Local energies of the spin-½ Ising branched chain with a field along x

Each cell n ∈ ℤ has spins aₙ, bₙ and cₙ of length ½ (ħ = 1), and

H = Σₙ [−aᶻₙcᶻₙ − cᶻₙaᶻₙ₊₁ − 0.75 (aᶻₙbᶻₙ + aˣₙ + bˣₙ + cˣₙ)].

Bound the ground-state energy per cell, e, by Barta's inequality with Jastrow functions.

Bounds are rounded outwards (lower ones down, upper ones and ⟨H⟩ up), but a fraction's decimal after ≈ is rounded to the nearest. Gaps come from the printed bounds.

No off-diagonal element in the z basis is positive. The ground state is then nonnegative, so for any ψ > 0, e is an average of the local energy Hψ/ψ per cell over configurations, and at least its minimum. A pattern lists the sites in the order a₁, b₁, c₁, a₂, … and repeats.

For ψ = 1 the local energy is −1.8125 on ↑↑↑, −0.8125 on ↑↑↓, −1.4375 on ↑↓↑, −0.4375 on ↑↓↓ and −1.625 on ↑↑↑↑↓↑, and a search of all patterns finds nothing lower than −1.8125.

For ψ = Πₙ u^(2 (aᶻₙbᶻₙ + bᶻₙcᶻₙ)) v^(2 cᶻₙaᶻₙ₊₁), lowering aᶻₙ multiplies ψ by u^(−2bᶻₙ) v^(−2cᶻₙ₋₁); lowering bᶻₙ, by u^(−2aᶻₙ − 2cᶻₙ); lowering cᶻₙ, by u^(−2bᶻₙ) v^(−2aᶻₙ₊₁) (with the values before the move).

pattern | local energy | at u = 8/7, v = 4/3
↑↑↑ | −0.6875 − 0.375u⁻² − 0.75u⁻¹v⁻¹ | −1.4668
↑↑↓ | −0.0625 − 0.375(u⁻¹v + uv) | −1.0714
↑↓↑ | −0.3125 − 0.75uv⁻¹ − 0.375u² | −1.4452
↑↓↓ | 0.3125 − 0.375(u⁻¹v + uv) | −0.6964
↑↑↑↑↓↑ | −0.5 − 0.1875(u⁻² + u²) − 0.375(u⁻¹v⁻¹ + uv⁻¹) | −1.4560
↑↓↑↓↑↓ | 0.1875 − 0.75uv − 0.375u² | −1.4452

Each piece of the local energy depends on at most three consecutive spins, so a configuration is a path through overlapping words, and the lowest is a cycle. The table shows a few, including the lowest from a search of them all, the pattern ↑↑↑, so e ≥ −751/512 ≈ −1.4668.

For ψ = Πₙ u^(2 aᶻₙbᶻₙ) v^(2 aᶻₙcᶻₙ) w^(2 (aᶻₙaᶻₙ₊₁ + cᶻₙcᶻₙ₊₁)) t^(2 cᶻₙaᶻₙ₊₁), lowering aᶻₙ multiplies ψ by u^(−2bᶻₙ) v^(−2cᶻₙ) w^(−2aᶻₙ₋₁ − 2aᶻₙ₊₁) t^(−2cᶻₙ₋₁); lowering bᶻₙ, by u^(−2aᶻₙ); lowering cᶻₙ, by v^(−2aᶻₙ) w^(−2cᶻₙ₋₁ − 2cᶻₙ₊₁) t^(−2aᶻₙ₊₁).

pattern | local energy | at u = 14/11, v = 4/3, w = 15/14, t = 15/11
↑↑↑ | −0.6875 − 0.375(u⁻¹v⁻¹w⁻²t⁻¹ + u⁻¹ + v⁻¹w⁻²t⁻¹) | −1.3030
↑↑↓ | 0.3125 − 0.375(u⁻¹ + u⁻¹vw⁻²t + vw⁻²t) | −1.0427
↑↓↑ | −0.3125 − 0.375(v⁻¹w⁻²t⁻¹ + uv⁻¹w⁻²t⁻¹ + u) | −1.1981
↑↓↓ | 0.6875 − 0.375(vw⁻²t + u + uvw⁻²t) | −1.1396
↑↑↑↑↓↑ | −0.5 − 0.1875(u⁻¹v⁻¹w⁻²t⁻¹ + u⁻¹ + uv⁻¹w⁻²t⁻¹ + u) − 0.375v⁻¹w⁻²t⁻¹ | −1.2505
↑↑↑↓↑↑ | −0.1875(u⁻¹v⁻¹w²t⁻¹ + u⁻¹ + v⁻¹w⁻²t + vw⁻²t⁻¹ + u + uvw²t) | −1.303804
↑↑↑↓↓↓ | −0.1875 − 0.375(u⁻¹v⁻¹w²t + u⁻¹ + v⁻¹w²t) | −1.2683
↑↓↑↓↑↓ | 0.1875 − 0.375(v⁻¹w²t + uv⁻¹w²t + u) | −1.2904

With words of seven spins, the search finds no cycle below the pattern ↑↑↑↓↑↑, so e ≥ −1.3039.

A matrix-product state of bond dimension 16 gives e ≤ −1.2370. Each row below optimizes one factor for every product of z components of its type and of even degree. Distances count places in the order above. The factors printed above were simplified, so a row of the same type can do better. A gap is the distance to −1.2370 as a fraction of |e| ≈ 1.2370.

products | factors | e ≥ | gap | some lowest patterns | ⟨H⟩ in ψ | time
pairs, distance ≤ 1 | 3 | −1.460 | 18% | ↑↑↑, ↑↓↑, ↓↓↓ | −1.181 | 0.01 s
pairs, distance ≤ 2 | 6 | −1.3032 | 5.4% | ↑↑↑, ↑↑↓, ↑↓↑ | −1.2309 | 0.02 s
pairs, distance ≤ 3 | 9 | −1.267 | 2.4% | ↑↑↑, ↑↓↑, ↓↓↓ | −1.2356 | 0.03 s
pairs, distance ≤ 4 | 12 | −1.262 | 2.0% | ↑↑↑, ↑↓↑, ↓↓↓ | −1.2355 | 0.07 s
pairs, distance ≤ 5 | 15 | −1.260 | 1.9% | ↑↑↑, ↑↓↑, ↓↓↓ | −1.2359 | 0.2 s
pairs, distance ≤ 6 | 18 | −1.256 | 1.5% | ↑↑↑↑↓↑, ↓↑↓↓↓↓, ↑↑↑↑↓↑↑↓↑ | not computed | 0.7 s
degree ≤ 4, distance ≤ 3 | 12 | −1.260 | 1.9% | ↑↑↑, ↑↓↑, ↑↑↑↑↓↑ | −1.23627 | 0.08 s
degree ≤ 4, distance ≤ 4 | 24 | −1.252 | 1.2% | ↑↑↑, ↑↓↑, ↑↑↑↑↑↓ | −1.23655 | 0.6 s

So local energies and that state give −1.252 ≤ e ≤ −1.2370. The lower bound comes from the optimized factors of the row “degree ≤ 4, distance ≤ 4”, by a separate certificate that is not printed. For comparison, locally translation-invariant density matrices on seven spins give e ≥ −1.2419 (0.2 s), a gap of 0.0049, which is 3.1 times narrower than the 0.0150 of local energies. Altogether, with those density matrices, −1.2419 ≤ e ≤ −1.2370.